Bosons with frustrated hopping on the square-kagome lattice at filling 1/4

Each site of the infinite square-kagome lattice (a square array of squares of A sites, whose facing sides form triangles with a shared tip B) holds any number of bosons, n = b†b. An A site (2/3 of all) has 2 square bonds and 2 tip bonds, and a B site has 4 tip bonds.
H = Σ_square K_ij + ¼ Σ_tip K_ij + Σ u_i, with K_ij = b_i†b_j + h.c. and u = 10n(n − 1).
Bound e, the lowest energy per site at mean density ⟨n⟩ = 1/4.

Bounds and percentage ranges are rounded outwards (lower ends down, upper ends up). Gaps and other percentages come from the printed numbers.

Anderson's bound writes H as a sum of overlapping cluster Hamiltonians h, each at least its lowest level. A chemical potential handles the density: replacing u by v = u + 2.5n shifts e by 0.625. Each h conserves N = Σ n, so small N can be diagonalized (levels at or near the minimum are rounded down, to certified floors). For the tail of large N, h is bounded by a sum of one-site floors, since ±K_ij ≤ n_i + n_j.
A square bond has h = K₁₂ + 0.4(v₁ + v₂). On |0, 2⟩, |1, 1⟩, |2, 0⟩ it is [10, √2, 0; √2, 2, √2; 0, √2, 10]. For N = 0…2 the lowest levels are 0, −0.00001, 1.5279. For whole n the floor is 4n² − 4n ≥ 0 on each end, so h ≥ 0 for all N.
A tip bond, from A to B, has h = ¼K₁₂ + 0.1v₁ + ¼v₂. On |0, 2⟩, |1, 1⟩, |2, 0⟩ it is [25/4, ¼√2, 0; ¼√2, 7/8, ¼√2; 0, ¼√2, 5/2]. For N = 0…2 the lowest levels are 0, 0.125, 0.7795. For whole n the floor is n² − n ≥ 0 on A and 2.5n² − 2.125n ≥ 0 on B, so h ≥ 0 for all N.
So e ≥ −0.625 + 2/3 × (−0.00001) + 4/3 × 0 ≥ −0.6251.

For the star of bonds around an A site, let h be 0.57u + 0.74n at the centre, plus the mean of 0.43u + 0.3n + K over its 2 square neighbours, plus the mean of 0.5u + 0.52n + 0.5K over its 2 tip neighbours. For N = 0…5 the lowest levels are 0, −0.38611, −0.3857, −0.1908, 0.1492, 1.147. For whole n the floor is 5.7n² − 6.46n ≥ 4.5n − 5.26 on the centre, 2.15n² − 2.5n ≥ 4.5n − 5.4 on each of 2 tips and 2.5n² − 2.49n ≥ 4.5n − 4.49 on each of 2 tips, so h ≥ 4.5N − 25.04, which is at least 1.96 from N = 6 on. The stars add up to H with u replaced by u + 1.04n, so e ≥ −0.26 + 2/3 × (−0.38611) ≥ −0.5175.

Trial states bound e from above. The best Gutzwiller product of one-site states that was found has probabilities P(0), P(1), … ≈ 0.627, 0.372, 0.001, <0.001, … with |⟨b⟩| = 0.52 on A, and n = 0 on B; its phases are optimized over a 6-site cell. From its unrounded amplitudes, on-site energy 0.02194 and hopping −0.35727 give e ≤ −0.3353. Products of clusters of 2 and 1 sites, holding 1/2 of the square bonds, give −0.3611. Those of 3 sites, holding 1/2 of the square bonds and 1/2 of the tip bonds, give −0.3616. Those of 4 and 1 sites, holding all the square bonds, give −0.4173.

In the table, a cluster's bonds first have equal weights within a class, each with its share of its ends. Then each u, n and bond gets its own weight. The chemical potential is optimized for every entry. Sectors up to the listed N (lower for a row's smaller clusters) are certified one by one. A double star is a bond and every bond that touches it. A star's rim is the bonds among its tips. 'With all neighbours' adds every adjacent site, and all bonds among them. Gaps from the reweighted bounds to −0.4173 are relative to T = 0.431, the size of the hopping energy in the cluster product.
clusters | sites | N ≤ | states in the largest sector | e ≥ (equal) | e ≥ (reweighted) | gap | seconds
bonds | 2, 2 | 24 | 25 | −0.6251 | −0.5562 | 32% | 0.4
pairs of adjacent bonds of one class | 3, 3, 3 | 4 | 15 | −0.5622 | −0.5556 | 32% | 0.2
triangles | 3 | 4 | 15 | −0.5001 | −0.5001 | 19% | 0.05
4-rings + tip bonds | 4, 2 | 5 | 56 | −0.5178 | −0.5085 | 21% | 0.1
stars | 5, 5 | 6 | 210 | −0.5419 | −0.5174 | 23% | 0.7
stars with their rims | 5, 5 | 6 | 210 | −0.5001 | −0.4639 | 11% | 0.8
double stars | 7, 7 | 7 | 1716 | −0.4894 | −0.4325 | 3.5% | 11
bonds with all neighbours | 7, 7 | 7 | 1716 | −0.4593 | −0.4196 | 0.53% | 8

For the bonds with all neighbours, leaving the weights of n, of u or of the bonds unoptimized gives −0.4390, −0.4285 or −0.4421. With all weights free, also making equivalent sites agree on every P(n) up to n = 4 gives −0.4195. Thus −0.4195 ≤ e ≤ −0.4173, and the Gutzwiller bound is too high by 19% to 20% of T.

With the hopping scaled by s, using reweighted bonds with all neighbours:
s | e ≥ | Gutzwiller e ≤ | its largest |⟨b⟩|
1/4 | −0.1024 | −0.0795 | 0.49
1/2 | −0.2065 | −0.1620 | 0.50
3/4 | −0.3123 | −0.2473 | 0.51
5/4 | −0.5283 | −0.4259 | 0.52
3/2 | −0.6383 | −0.5189 | 0.53
2 | −0.8616 | −0.7118 | 0.54
As e is concave in s, the true hopping energy at s = 1 is at least (−0.6383 + 0.4173)/0.5 = −0.442 and at most (−0.4173 + 0.2065)/0.5 = −0.4216.